From D towards DQG, one inequality at a time: BS, (5e, 5o)

The bond length is set to 1.61 Å. H is the Coulomb Hamiltonian of 5 electrons in the 5 natural orbitals of a ²A₁ CASSCF/cc-pVDZ solution, with 8 inner orbitals (6 a₁, 1 b₁, 1 b₂) kept full. This finite model is defined by its integrals in double precision, and its lower bounds say nothing about the continuum.

Orbitals (C2v labels; main atomic weights):
1 (b₁), 2 (b₂): π; S 3p 72%, B 2p 27%
3 (a₁): σ on B; B 2p 50%, B 2s 47%
4 (b₁), 5 (b₂): π*; B 2p 69%, S 3p 27%

The determinant Φ with occupations |22100⟩ and unpaired spins up lies at −422.1642 hartree. E is H's lowest doublet eigenvalue, in millihartree (mEh) from there, and −E will be called the correlation energy. Starting from the D lower bound, how much does each short violated inequality of type Q or G buy?

Energy bounds are rounded outwards (lower ones down, upper ones up). The gaps and percentages that follow come from the printed numbers.

⟨H⟩ is linear in the one- and two-electron density matrices (the moments), so its minimum under conditions that every state obeys is a lower bound, here certified in interval arithmetic. The minimizing moments are called the optimum. With annihilators a, occupations n = a†a and their total N, ⟨B†B⟩ ≥ 0 for any linear combination B of monomials aa (D), a†a† (Q) or a†a (G). With S_z = S = 1/2, the sum rules are ⟨X(N↑ − 3)⟩ = ⟨X(N↓ − 2)⟩ = ⟨XS₊⟩ = 0 for X = 1 or a†a.

Full CI (19 ²A₁ functions) gives a state Ψ with the leading weights |22100⟩ 0.933, |11111⟩ 0.020, |02120⟩ 0.014, |20102⟩ 0.014, |12110⟩ 0.0086, |21101⟩ 0.0086 and occupations 1.940, 1.940, 1.000, 0.060, 0.060. Ψ proves E ≤ −47.147 and is numerically exact, so a lower bound's gap to that is its own slack. D gives E ≥ −641.1, a gap of 1260% of the correlation energy, and DQG gives E ≥ −48.842 (3.6%, in 0.05 s). Each step below finds a few monomials that expose a violation in the last optimum, imposes the condition on all their combinations (a small block of its matrix), and minimizes again. Progress is given as a share of the way from D to DQG. Moments are uncertified, and those of the D optimum include the occupations 1.034, 1.036, 2.500, 0.215, 0.215.

Step 1. The optimum violates Q on orbital 3 [σ on B]. For B = a†₃↑a†₃↓, B†B = (1−n₃↑)(1−n₃↓) = 1 − n₃↑ − n₃↓ + n₃↑n₃↓ has the rounded mean 0.000 in Ψ, but −1.500 in that optimum. Then E ≥ −461.9, up by 179.2, and 30% of the way.

Step 2. The optimum violates G on orbitals 1, 2 [π]. For B = a†₂↑a₁↑, B†B = n₁↑(1−n₂↑) = n₁↑ − n₁↑n₂↑ has the mean 0.024 in Ψ, but −0.625 in that optimum. Then E ≥ −457.6, up by 4.3, and 31% of the way.

Step 3. The optimum violates Q on orbital 1 [π]. For B = a†₁↑a†₁↓, B†B = (1−n₁↑)(1−n₁↓) = 1 − n₁↑ − n₁↓ + n₁↑n₁↓ has the mean 0.015 in Ψ, but −0.909 in that optimum. Then E ≥ −457.0, up by 0.6, and 31% of the way.

Step 4. The optimum violates G on orbitals 1, 2 [π]. Take B₁ = a†₁↓a₂↓ and B₂ = a†₂↑a₁↑.
rounded mean of | Ψ | after step 3
B₁†B₁ = (1−n₁↓)n₂↓ = n₂↓ − n₁↓n₂↓ | 0.028 | 0.079
B₂†B₂ = n₁↑(1−n₂↑) = n₁↑ − n₁↑n₂↑ | 0.024 | 0.000
B₁†B₂ = a†₂↓a₁↓a†₂↑a₁↑ = a†₂↑a†₂↓a₁↓a₁↑ | 0.003 | −0.956
In the last column B₂ has a mean square of about zero, which by Cauchy–Schwarz leaves no room for such a cross term. For B = B₁ + B₂, ⟨B†B⟩ = 0.079 + 0.000 − 2×0.956 = −1.833, against 0.058 in Ψ. Then E ≥ −444.5, up by 12.5, and 33% of the way.

Step 5. The optimum violates G on orbitals 1, 2 [π]. For B = a†₁↑a₂↑, B†B = (1−n₁↑)n₂↑ = n₂↑ − n₁↑n₂↑ has the mean 0.024 in Ψ, but −0.512 in that optimum. Then E ≥ −439.8, up by 4.7, and 34% of the way.

Step 6. The optimum violates G on orbitals 1, 2 [π]. For B = a†₂↑a₁↓, B†B = n₁↓(1−n₂↑) = n₁↓ − n₁↓n₂↑ has the mean 0.020 in Ψ, but −0.492 in that optimum. Then E ≥ −435.5, up by 4.3, and 35% of the way.

Step 7. The optimum violates G on orbitals 1 [π], 3 [σ on B] and 4 [π*]. Take B₁ = a†₃↑a₄↓ and B₂ = a†₃↑a₁↓.
rounded mean of | Ψ | after step 6
B₁†B₁ = (1−n₃↑)n₄↓ = n₄↓ − n₃↑n₄↓ | 0.000 | 0.083
B₂†B₂ = n₁↓(1−n₃↑) = n₁↓ − n₁↓n₃↑ | 0.006 | −0.117
B₁†B₂ = (1 − n₃↑)a†₄↓a₁↓ | 0.000 | 0.419
The last column's −0.117 for B₂ is already impossible, and the cross term makes it worse. For B = B₁ − B₂, ⟨B†B⟩ = 0.083 − 0.117 − 2×0.419 = −0.872, against 0.006 in Ψ. Then E ≥ −430.6, up by 4.9, and 36% of the way.

Step 8. The optimum violates G on orbitals 2 [π], 3 [σ on B] and 5 [π*]. Take B₁ = a†₃↑a₅↓ and B₂ = a†₃↑a₂↓.
rounded mean of | Ψ | after step 7
B₁†B₁ = (1−n₃↑)n₅↓ = n₅↓ − n₃↑n₅↓ | 0.000 | 0.082
B₂†B₂ = n₂↓(1−n₃↑) = n₂↓ − n₂↓n₃↑ | 0.006 | −0.139
B₁†B₂ = (1 − n₃↑)a†₅↓a₂↓ | 0.000 | 0.468
The last column's −0.139 for B₂ is already impossible, and the cross term makes it worse. For B = B₁ − B₂, ⟨B†B⟩ = 0.082 − 0.139 − 2×0.468 = −0.993, against 0.006 in Ψ. Then E ≥ −424.6, up by 6.0, and 37% of the way.

Step 9. The optimum violates G on orbitals 2 [π] and 3 [σ on B]. For B = a†₂↑a₃↓, B†B = (1−n₂↑)n₃↓ = n₃↓ − n₂↑n₃↓ has the rounded mean 0.000 in Ψ, but −0.656 in that optimum. Then E ≥ −418.9, up by 5.7, and 38% of the way.

Step 10. The optimum violates Q on orbitals 1, 2 [π] and 4 [π*]. Take B₁ = a†₁↑a†₂↑ and B₂ = a†₂↑a†₄↑.
rounded mean of | Ψ | after step 9
B₁†B₁ = (1−n₁↑)(1−n₂↑) = 1 − n₁↑ − n₂↑ + n₁↑n₂↑ | 0.005 | 0.071
B₂†B₂ = (1−n₂↑)(1−n₄↑) = 1 − n₂↑ − n₄↑ + n₂↑n₄↑ | 0.023 | −0.084
B₁†B₂ = (1 − n₂↑)a†₄↑a₁↑ | −0.005 | −0.286
The last column's −0.084 for B₂ is already impossible, and the cross term makes it worse. For B = B₁ + B₂, ⟨B†B⟩ = 0.071 − 0.084 − 2×0.286 = −0.585, against 0.018 in Ψ. Then E ≥ −416.8, up by 2.1, and 38% of the way.

Some later steps, taken in the same way:
step | type | the block's lowest eigenvalue | E ≥ | of the way | gap over −E
15 | Q | −0.33 | −364.0 | 47% | 672%
20 | Q | −0.33 | −345.7 | 50% | 633%
30 | Q | −0.11 | −235.9 | 68% | 400%
40 | G | −0.090 | −196.6 | 75% | 317%

At step 10, withdrawing the block of step 1, 2, 3, 4, 5, 6, 7, 8, 9 or 10 would cost 63.0, under 0.1, 3.6, 12.7, 10.0, 0.6, 4.5, 7.1, 2.7 or 2.1 mEh. After step 40, the whole matrices still have an eigenvalue of −0.24 in Q and −0.79 in G.